Shifting the density of three strictly correlated atoms on 8 sites of a square lattice

A finite lattice model has three atoms, at most one per site. The sites are A (2,0), B (1,1), C (2,1), D (0,2), E (1,2), F (2,2), G (3,2), H (2,3):

      A
    B C
  D E F G
      H

The soft-core pair energy 200/(1 + r⁶/27) is rounded to w = 193, 154, 59, 36, 10, 7 at squared distances r² = 1, 2, 4, 5, 8, 9. For 0 ≤ x ≤ 0.7 the mean occupations are ρ = A 0.5, B 0.7 − x, C x, D 0.7 − x, E 0.4, F 0.5, G x, H 0.2. A plan is a mixture of configurations (lists of occupied sites) with these means, and V(x) is the least mean repulsion of any plan.

The pair energies are
    B   C   D   E   F   G   H
A 154 193  10  36  59  36   7
B     193 154 193 154  36  36
C          36 154 193 154  59
D             193  59   7  36
E                 193  59 154
F                     193 193
G                         154

Lower bounds. For a potential u on the sites, let c be the least of repulsion minus summed u over the 56 configurations. Averaging over a plan gives V(x) ≥ c + Σ u_i ρ_i(x), a line of slope u_C + u_G − u_B − u_D. Each u below is optimal at the stated x, and a configuration that attains c is in brackets.
1. At x = 0, u = (95, 334, 239, 190, 347, 236, 0, 95) has c = 383 − 776 = −393 (ABE) and Σuρ = 690.1 − 285x, so V ≥ 297.1 − 285x.
2. At x = 0.7, u = (157, 186, 393, 0, 186, 343, 236, 157) has c = 445 − 893 = −448 (ACF) and Σuρ = 486 + 443x, so V ≥ 38 + 443x.
3. Lines 1 and 2 cross at x ≈ 0.36, where u = (0, 157, 160, 0, 160, 255, 98, 98) has c = 128 − 255 = −127 (ADF) and Σuρ = 321 + 101x, so V ≥ 194 + 101x.
4. Lines 1 and 3 cross at x ≈ 0.27, where u = (92, 249, 252, 92, 252, 157, 0, 0) has c = 383 − 596 = −213 (ACE) and Σuρ = 464 − 89x, so V ≥ 251 − 89x.
5. Lines 2 and 3 cross at x ≈ 0.46, where u = (141, 236, 377, 0, 236, 393, 236, 157) has c = 288 − 770 = −482 (AEF) and Σuρ = 558 + 377x, so V ≥ 76 + 377x.
6. Lines 1 and 4 cross at x ≈ 0.24, where u = (95, 334, 252, 177, 337, 239, 0, 85) has c = 383 − 766 = −383 (ABE) and Σuρ = 676.5 − 259x, so V ≥ 293.5 − 259x.
7. Lines 3 and 5 cross at x ≈ 0.43, where u = (91, 186, 251, 0, 160, 317, 160, 131) has c = 128 − 408 = −280 (ADF) and Σuρ = 424.4 + 225x, so V ≥ 144.4 + 225x.
8. Lines 2 and 5 cross at x ≈ 0.58, where u = (157, 236, 393, 0, 236, 393, 236, 157) has c = 445 − 943 = −498 (ACF) and Σuρ = 566 + 393x, so V ≥ 68 + 393x.
9. Lines 1 and 6 cross at x ≈ 0.14, where u = (95, 334, 242, 177, 337, 239, 0, 95) has c = 383 − 766 = −383 (ABE) and Σuρ = 678.5 − 269x, so V ≥ 295.5 − 269x.

Upper bounds. At both ends, and wherever the highest line changes, a plan attains it:
x = 0: 0.3 BDF + 0.2 ABE + 0.2 ADF + 0.1 ADE + 0.1 BDH + 0.1 BEH costs 0.3·367 + 0.2·383 + 0.2·128 + 0.1·239 + 0.1·226 + 0.1·383 = 297.1.
Lines 1 and 9, x = 1.6/16 = 0.1: 0.3 ADF + 0.2 ABE + 0.2 BDF + 0.1 BEG + 0.1 BEH + 0.1 CDH costs 0.3·128 + 0.2·383 + 0.2·367 + 0.1·288 + 0.1·383 + 0.1·131 = 268.6.
Lines 9 and 6, x = 2/10 = 0.2: 0.3 ADF + 0.2 BEG + 0.1 ABE + 0.1 AEF + 0.1 BCH + 0.1 BDF + 0.1 CDH costs 0.3·128 + 0.2·288 + 0.1·383 + 0.1·288 + 0.1·288 + 0.1·367 + 0.1·131 = 241.7.
Lines 6 and 4, x = 42.5/170 = 0.25: 0.4 ADF + 0.25 BEG + 0.15 BCH + 0.1 AEF + 0.05 BCE + 0.05 CDH costs 0.4·128 + 0.25·288 + 0.15·288 + 0.1·288 + 0.05·540 + 0.05·131 = 228.75.
Lines 4 and 3, x = 57/190 = 0.3: 0.3 ADF + 0.2 BCH + 0.2 BEG + 0.1 AEF + 0.1 AEG + 0.1 CDF costs 0.3·128 + 0.2·288 + 0.2·288 + 0.1·288 + 0.1·131 + 0.1·288 = 224.3.
Lines 3 and 7, x = 49.6/124 = 0.4: 0.3 AEG + 0.2 BCH + 0.2 CDF + 0.1 ADF + 0.1 AEF + 0.1 BFG costs 0.3·131 + 0.2·288 + 0.2·288 + 0.1·128 + 0.1·288 + 0.1·383 = 234.4.
Lines 7 and 5, x = 68.4/152 = 0.45: 0.3 AEG + 0.25 CDF + 0.2 BCH + 0.1 AEF + 0.1 AFG + 0.05 BFG costs 0.3·131 + 0.25·288 + 0.2·288 + 0.1·288 + 0.1·288 + 0.05·383 = 245.65.
Lines 5 and 8, x = 8/16 = 0.5: 0.2 AEG + 0.2 AFG + 0.2 BCH + 0.2 CDF + 0.1 AEF + 0.1 CEG costs 0.2·131 + 0.2·288 + 0.2·288 + 0.2·288 + 0.1·288 + 0.1·367 = 264.5.
Lines 8 and 2, x = 30/50 = 0.6: 0.2 AEG + 0.2 AFG + 0.2 CEG + 0.1 ACF + 0.1 BCH + 0.1 CDF + 0.1 CFH costs 0.2·131 + 0.2·288 + 0.2·367 + 0.1·445 + 0.1·288 + 0.1·288 + 0.1·445 = 303.8.
x = 0.7: 0.4 CEG + 0.3 AFG + 0.1 ACF + 0.1 ACH + 0.1 CFH costs 0.4·367 + 0.3·288 + 0.1·445 + 0.1·259 + 0.1·445 = 348.1.
Mixing neighbouring plans attains it in between, so V is exact throughout. Its greatest sag below its end-to-end chord is 94.66, and relative to that the largest gap was 36% with 2 lines, 8.3% with 3 or 4, 3.6% with 5 or 6, 1.3% with 7 and 0.65% with 8.

At a kink two potentials are optimal, so their difference stops a combination of counts n from fluctuating:
x | slope | in every optimal plan
0.1 | −285 → −269 | 3n(CF) − 10n(E) − 13n(D) = −10, and also n(DE) = 1
0.2 | −269 → −259 | n(C) − n(H) = 0
0.25 | −259 → −89 | 85n(CG) + 82n(A) + 3n(F) = 85, and also n(ACG) = 1
0.3 | −89 → 101 | n(FGH) = 1
0.4 | 101 → 225 | 91n(AC) + 62n(FG) + 33n(H) + 29n(B) = 153, and also n(BDE) = 1
0.45 | 225 → 377 | 25n(C) − 13n(AB) − 25n(H) − 38n(D) = −13, and also n(ABD) = 1
0.5 | 377 → 393 | n(AC) = 1
0.6 | 393 → 443 | n(BEF) = 1
For any bias b between −89 and 101, V(x) − bx is least at x = 0.3.